Ising tree of seven spins with a mode that stretches one bond and shortens another

With Pauli matrices X, Y, Z, and no cut-off on the quanta, whose energy is the unit,
H = h + a†a + gV(a + a†), g = 0.8,
h = X₁ + X₂ + X₃ + X₄ + X₅ + X₆ + X₇ − 0.5(Z₁Z₂ + Z₂Z₃ + Z₂Z₇ + Z₃Z₄ + Z₄Z₅ + Z₄Z₆),
V = Z₂Z₇ − Z₃Z₄.
Enclose the lowest energy E.

Bounds are rounded outwards (lower ones down, upper ones up). Gaps come from the printed numbers.

h has the lowest level −7.383. With |A|² = A†A, dropping |a + gV|² leaves h − 0.64V² ≥ −8.811, where
V² = 2 − 2Z₂Z₃Z₄Z₇.
The bound ignores the commutators
C = [h, V] = −2i(Y₂Z₇ + Z₂Y₇ − Y₃Z₄ − Z₃Y₄),
D = [V, C] = −4(X₂ + X₃ + X₄ + X₇),
C†C = 16 + 8(X₂X₇ + X₃X₄) − 8(Y₂Y₃Z₄Z₇ + Y₂Z₃Y₄Z₇ + Z₂Y₃Z₄Y₇ + Z₂Z₃Y₄Y₇).

Eigenstates have ⟨[H, Va]⟩ = ⟨(C − V)a − gV²⟩ = 0. Adding cg times this and its adjoint turns the square into |a + g(1 − c)V − gcC|², and leaves h − g²[(1 + c²)V² − c(1 − c)D + c²C†C]. Its lowest level, a lower bound on E for any c, is at least −8.146 at c = 0.1, −7.999 at 0.15, −7.986 at 0.2, −8.581 at 0.25 and −9.709 at 0.3 (near the best of eleven values tried, 70 ms in all). For c = 0.2 the operator is
h − 0.6656V² + 0.1024D − 0.0256C†C = −1.7408 + X₁ + X₅ + X₆ + 0.5904(X₂ + X₃ + X₄ + X₇) − 0.5(Z₁Z₂ + Z₂Z₃ + Z₂Z₇ + Z₃Z₄ + Z₄Z₅ + Z₄Z₆) − 0.2048(X₂X₇ + X₃X₄) + 0.2048(Y₂Y₃Z₄Z₇ + Y₂Z₃Y₄Z₇ + Z₂Y₃Z₄Y₇ + Z₂Z₃Y₄Y₇) + 1.3312Z₂Z₃Z₄Z₇.

The adiabatic bound works with the coordinate q = (a + a†)/2 instead. The zero-point energy of an oscillator of frequency κ gives a†a ≥ (1 − κ²)q² − (1 − κ)/2, and what is left can be minimized at each q. The lowest level of h + 1.6qV is concave in q, so it lies above its chords, and its slope is at most 3.2 in size. At q = −2, −1.75, …, 2 it is at least −11.014, −10.325, −9.669, −9.056, −8.505, −8.037, −7.68, −7.457, −7.383, −7.464, −7.692, −8.051, −8.518, −9.068, −9.678, −10.333, −11.02. With κ = 0.2 the worst piece is −6.318 − 2.2q + 0.96q² − 0.4, at q ≈ 1.146, so E ≥ −7.979. A finer and wider grid gives −7.970 at κ = 0.2, and a coherent state at q = 1.0625 gives E ≤ −7.518.

Ritz gives −7.625 with 1 quantum, −7.709 with 2, −7.775 with 4 and −7.78990 with 8. From below, E ≥ x if every 128×128 pivot Fₙ = h + n − x − (n + 1)g²VFₙ₊₁⁻¹V is positive, where a completed square shows Fₙ ≥ n/2 for large n. With that and Ritz at 24 quanta, E is in [−7.7900249, −7.7900248] (0.6 s). Relative to the shift from h's level (≈ 0.407) the gaps are 251% (square), 48% (commutator) and 44% (adiabatic).

uncertified means | h | V² | D | C†C
lowest level at c = 0 | −7.16 | 2.58 | 14.41 | 21.61
at c = 0.2 | −7.20 | 2.44 | 14.12 | 23.54
Ritz state, with ⟨a†a⟩ ≈ 0.53 | −6.77 | 2.49 | 12.54 | 29.62

As g varies, with the lower bounds on the left:
g | square | commutator (c) | adiabatic (κ) | E | coherent state
0.2 | −7.459 | −7.412 (0.15) | −7.406 (0.96) | [−7.399, −7.398] | −7.382
0.4 | −7.696 | −7.503 (0.15) | −7.474 (0.82) | [−7.450, −7.449] | −7.382
0.6 | −8.129 | −7.678 (0.15) | −7.612 (0.55) | [−7.554, −7.553] | −7.382
0.8 | −8.811 | −7.986 (0.2) | −7.970 (0.2) | [−7.791, −7.790] | −7.518
1.2 | −11.153 | −10.262 (0.1) | −10.516 (0.05) | [−10.052, −10.051] | −10.027
1.6 | −15.030 | −14.353 (0.05) | −14.811 (0) | [−14.317, −14.316] | −14.309